Delsarte–Yudin and Cohn–Woo three-point bounds for 51 particles on the sphere S⁴ with the Gaussian core exp(−3r²)

N = 51 classical particles lie on the unit sphere in ℝ⁵, and r is the chord between two. The energy E sums exp(−3r²) over all 1275 pairs, and E₀ is its minimum.

Bounds are rounded outwards (lower ones down, upper ones up). The percentages that pairs and triples leave or close come from the printed bounds, and shares of the slack are rounded so that they add up.

With t = x·y = 1 − r²/2, a pair has f(t) = exp(6t − 6). The zonal polynomials of S⁴ are P₁ = t, P₂ = (5t² − 1)/4, P₃ = (7t³ − 3t)/4, P₄ = (21t⁴ − 14t² + 1)/8, P₅ = (33t⁵ − 30t³ + 5t)/8, P₆ = (429t⁶ − 495t⁴ + 135t² − 5)/64, … By the addition theorem, each structure factor S_k = 1 + (2/51) Σ_pairs P_k(t) is a sum of squares. For h = Σ c_k P_k,
E = 1300.5 c₀ − 25.5 h(1) + Σ_pairs (f − h) + 25.5 Σ_(k≥1) c_k S_k,
so E₀ ≥ 1300.5 c₀ − 25.5 h(1) if h ≤ f and c₁, c₂, … ≥ 0.

Where should h touch f? The uniform moments are ⟨t^j⟩ = 0, 1/5, 0, 3/35, 0, 1/21, 0, … If S₁ to S_m vanished, a particle's 50 partners would have Σ t^j = 51⟨t^j⟩ − 1 = −1, 46/5, −1, 118/35, −1, 10/7, −1, … up to j = m. Rule m, the Gauss or Radau quadrature for these sums, puts w partners at each root t of a polynomial. As f's derivatives are nonnegative, its Hermite interpolant there is an h ≤ f. Each has c_k ≥ 0, and proves E₀ ≥ 25.5 Σ w f. The last column is the rule's own 1 + Σ w P_(m+1)(t), which no real configuration can make negative. All entries are calculated from the unrounded t and w.
m | polynomial | t (w) | f(t) | lower bound | S_(m+1)
1 | 50t + 1 | −0.020 (50) | 0.002198 | 2.8 | −11
2 | (t + 1)(245t − 41) | −1 (8.02), 0.167 (41.98) | 6.144×10⁻⁶, 0.006766 | 7.2 | −12
3 | 225t² + 20t − 41 | −0.474 (23.58), 0.385 (26.42) | 0.0001446, 0.02493 | 16.88 | −4.2
4 | (t + 1)(287t² − 42t − 41) | −1 (2.2), −0.312 (26.89), 0.458 (20.91) | 6.144×10⁻⁶, 0.0003817, 0.03873 | 20.91 | −3.5
5 | 217t³ + 70t² − 73t − 10 | −0.706 (8.97), −0.128 (24.49), 0.511 (16.54) | 3.576×10⁻⁵, 0.001153, 0.05332 | 23.216 | −0.12
6 | (t + 1)(441t³ + 133t² − 147t − 19) | −1 (0.11), −0.693 (9.19), −0.121 (24.27), 0.513 (16.43) | 6.144×10⁻⁶, 3.878×10⁻⁵, 0.001197, 0.05370 | 23.252 | 3.7
At m = 7, 21t⁴ + 420t³ + 126t² − 140t − 19 has a root outside (−1, 1). Rule 6 has S₈ = 2.6, S₉ = −1.5, S₁₀ = 0.58, S₁₁ = 1.4, S₁₂ = 1.1. Imposing S_k ≥ 0 up to k = 22 gives 23.404.

For an explicit h of degree 5, round the nodes to −0.7, −0.7, −0.1, −0.1, 0.5, 0.5 (doubled where h is tangent). Calculated unrounded and shown to 6 decimals, f's divided differences are
order 0: 0.000037, 0.000037, 0.00136, 0.00136, 0.049787, 0.049787
order 1: 0.000223, 0.002205, 0.008162, 0.080711, 0.298722
order 2: 0.003304, 0.009928, 0.120915, 0.363352
order 3: 0.01104, 0.092489, 0.404062
order 4: 0.067874, 0.259644
order 5: 0.159809
h = 0.000037 + 0.000223(t + 0.7) + 0.003304(t + 0.7)² + 0.01104(t + 0.7)²(t + 0.1) + 0.067874(t + 0.7)²(t + 0.1)² + 0.159809(t + 0.7)²(t + 0.1)²(t − 0.5)
= 0.002294 + 0.01124t + 0.028379t² + 0.116442t³ + 0.243663t⁴ + 0.159809t⁵
= 0.028855 + 0.099193 P₁ + 0.152657 P₂ + 0.149556 P₃ + 0.092824 P₄ + 0.038741 P₅.
Here f − h = (t + 0.7)²(t + 0.1)²(t − 0.5)² f⁽⁶⁾(ξ)/720 ≥ 0, h(1) = 0.56183 and E₀ ≥ 23.19.

Could real particles follow rule 6? Call its shells A, B, C, D. The polynomials ℓ_a = Σ ℓ_ak P_k that are 1 on shell a and 0 on the others are −0.0422 − 0.2333 P₁ − 0.5911 P₂ − 1.4 P₃, 0.2814 − 0.1178 P₁ + 2.3011 P₂ + 2.7003 P₃, 0.3742 − 0.7967 P₁ − 2.9655 P₂ − 1.7947 P₃, 0.3866 + 1.1478 P₁ + 1.2556 P₂ + 0.4943 P₃. Sums of their products would be uniform averages, so a pair in shell c, at t, would carry 51 Σ ℓ_ak ℓ_bk P_k(t)/n_k − ℓ_a(1)δ_bc − ℓ_b(1)δ_ac triangles with the other sides a and b, where n_k = 1, 5, 14, 30 counts harmonics. The table uses the unrounded t and ℓ, and takes each triangle on one of its sides.
ab on c | Gram determinant | count
AA on A | −4 | 2.01
AB on A | −2.866 | −4.58
AC on A | −1.257 | 4.595
AD on A | −0.238 | −2.912
BB on A | −1.921 | 10.791
BC on A | −0.663 | −12.206
BD on A | −0.033 | 15.184
CC on A | −0.059 | 27.228
CD on A | −0.153 | 4.649
DD on A | −1.051 | −0.489
BB on B | −1.106 | −0.409
BC on B | −0.091 | 1.701
BD on B | 0.269 | 6.764
CC on B | 0.47 | 13.531
CD on B | 0.329 | 9.185
DD on B | −0.37 | 0.296
CC on C | 0.952 | 9.782
CD on C | 0.723 | 8.234
DD on C | 0.396 | 4.699
DD on D | 0.481 | 8.331
The count is negative for AB on A, AD on A, BC on A, DD on A and BB on B. The count is positive, although a negative determinant forbids the triangle, for AA on A, AC on A, BB on A, BD on A, CC on A, CD on A, BC on B and DD on B.

For three distinct particles x, y, z let u = x·y, v = x·z, p = y·z − uv and q = (1 − u²)(1 − v²). The zonal polynomials of the azimuths about x become Q₀ = 1, Q₁ = p, Q₂ = (4p² − q)/3, Q₃ = 2p³ − pq, Q₄ = (16p⁴ − 12p²q + q²)/5, Q₅ = (16p⁵ − 16p³q + 3pq²)/3, … Averaged over triples, M_k[i, j] = 49⟨u^i v^j Q_k⟩ + ⟨u^(i+j) (1 − u²)^k⟩ is positive semidefinite, by the same addition theorem, and the Gram determinant requires q ≥ p². A semidefinite program adds this up to total degree D, and interval arithmetic verifies its bound.
D | moments | nearest shells t (w) with w > 0.06, uncertified | lower bound | seconds
12 | 101 | −0.75 (6.3), −0.42 (6.9), −0.18 (3.6), −0.05 (17.4), 0.52 (15.8) | 23.415 | 1.3
14 | 146 | …, −0.42 (5), −0.24 (6.5), −0.04 (16.1), 0.4 (0.9), 0.52 (14.9) | 23.451 | 4.5
16 | 203 | −0.74 (6.6), −0.39 (6.6), −0.12 (16.5), 0.1 (5.1), 0.52 (15.2) | 23.498 | 11
At D = 16 the partners aren't all resolved into sharp shells. Each t is a group's mean, and the rms spread about the means is 0.04.

The best of 1000 numerical descents has, numerically, 36 kinds of site, with t from −0.967 to 0.629. Its verified energy gives 23.498 ≤ E₀ ≤ 23.845. Random positions average 44.27, so the correlation energy (the amount that the upper bound saves) is 20.43. Pairs alone leave 2.2% of the correlation energy. Triples close 2.5% of that at D = 12, 10.7% at D = 14 and 21.3% at D = 16, leaving 1.7%.

At D = 16 the gain over pairs (uncertified) falls to 93% without M₀, 32% without M₁, 50% without M₂, 42% without M₃, 67% without M₄ and 64% without M₅. It stays above 95% without q ≥ p². These tests don't cover the other constraints. S₁ to S₁₀ are 0, 0, 0, 0.0018, 0, 0.43, 3.3, 1.7, 0.070, 0.47 in the relaxed optimum (where 0 means under 10⁻⁴) and 8.9×10⁻⁷, 0.0017, 0.0030, 0.015, 0.024, 0.78, 2.8, 1.5, 0.29, 0.65 in the trial. On the trial, the certificate's slack comes from penalized triangles (30%), M₅ (22%), M₄ (14%), M₂ (14%), M₃ (9%), M₁ (7%) and smaller terms (4%).